Anticommutation bounds for the XY model in a field on an 8-site fragment of the kagome lattice

With Pauli matrices X, Y, Z on 8 sites, H is the sum of
4XᵢXⱼ − YᵢYⱼ on i–j = 1–3, 1–4, 2–5, 3–4, 4–5, 4–6, 5–6, 6–7, 6–8, 7–8
−2Zᵢ on every site
Bound its lowest eigenvalue E₀.

Bounds, including those on the stars' eigenvalues, are rounded outwards (lower ones down, upper ones up). Percentages come from the printed bounds.

The 28 terms alone give E₀ ≥ −10×4 − 10×1 − 8×2 = −66. If strings P anticommute in pairs, (Σ cP)² = Σ c². Split H into such groups, and add up their minima:
  4X₁X₃ − Y₃Y₄ − 2Z₃ ≥ −√21
  −Y₁Y₃ + 4X₁X₄ − 2Z₁ ≥ −√21
  −Y₁Y₄ + 4X₄X₅ − 2Z₄ ≥ −√21
  4X₂X₅ − 2Z₂ ≥ −√20
  −Y₂Y₅ + 4X₅X₆ − 2Z₅ ≥ −√21
  4X₃X₄ − Y₄Y₆ ≥ −√17
  −Y₄Y₅ ≥ −1
  4X₄X₆ − Y₅Y₆ ≥ −√17
  4X₆X₇ − Y₆Y₈ − 2Z₆ ≥ −√21
  −Y₆Y₇ + 4X₇X₈ − 2Z₇ ≥ −√21
  4X₆X₈ − Y₇Y₈ − 2Z₈ ≥ −√21
So E₀ ≥ −7×√21 − √20 − 2×√17 − 1 ≥ −45.797.

Halving some terms between two groups does better:
  4X₁X₃ − Y₃Y₄ − 2Z₃ ≥ −√21
  −Y₁Y₃ + 4X₁X₄ − 2Z₁ ≥ −√21
  −Y₁Y₄ + 2X₄X₆ − Z₄ ≥ −√6
  4X₂X₅ − 2Z₂ ≥ −√20
  −Y₂Y₅ + 4X₄X₅ − Z₅ ≥ −√18
  4X₃X₄ − Y₄Y₆ − Z₄ ≥ −√18
  −Y₄Y₅ + 4X₅X₆ − Z₅ ≥ −√18
  2X₄X₆ − Y₅Y₆ − Z₆ ≥ −√6
  4X₆X₇ − Y₆Y₈ − Z₆ ≥ −√18
  −Y₆Y₇ + 4X₇X₈ − 2Z₇ ≥ −√21
  4X₆X₈ − Y₇Y₈ − 2Z₈ ≥ −√21
So E₀ ≥ −4×√21 − 2×√6 − √20 − 4×√18 ≥ −44.672.

Or split H into stars, each with the field on a site and half of each of its bonds. Their lowest eigenvalues are at least −4.583 for {1,3,7,8}, −3.202 for {2}, −8.328 for {4,6} and −6.425 for {5}, so E₀ ≥ −44.615.

From above, take a stabilizer state with Z₁ = Z₇ = Y₆Y₈ = +1 and X₂X₅ = X₃X₄ = X₄X₅ = X₆X₈ = −1. The other 21 terms average 0, as each anticommutes with one of these (X₁X₃ with Z₁, Y₁Y₃ with Z₁, X₁X₄ with Z₁, Y₁Y₄ with Z₁, Y₂Y₅ with X₄X₅, Y₃Y₄ with X₄X₅, Y₄Y₅ with X₂X₅, X₄X₆ with Y₆Y₈, …). So E₀ ≤ −4×4 − 2×2 − 1 = −21.

Diagonalization certifies −29.85311 ≤ E₀ ≤ −29.85310. Relative to that upper bound, the groups are 50% off, the stars 49% and the stabilizer state 30%. A moment bound minimizes ⟨H⟩ requiring only ⟨O†O⟩ ≥ 0, for O in the span of 1 and:
  the 24 single Paulis (34 moments after symmetry): E₀ ≥ −33.813, 13% off
  the 28 terms, knowing only which anticommute (Lovász): E₀ ≥ −44.352, 49% off
  the terms, with their true products (106 moments): E₀ ≥ −30.692, 2.8% off
  + all strings on a site or bond (274 moments, 0.1 s): E₀ ≥ −29.881, 0.093% off
  + products of touching terms (411 moments, 0.6 s): E₀ ≥ −29.8534, 0.0010% off
  + products of any two terms (1260 moments, 11 s): E₀ ≥ −29.8532, <0.001% off

Uncertified means of each type of term:
term | Lovász | last relaxation | a ground state
XX | −0.902 | −0.356 | −0.356
YY | 0.242 | 0.460 | 0.460
Z | 0.365 | 0.688 | 0.688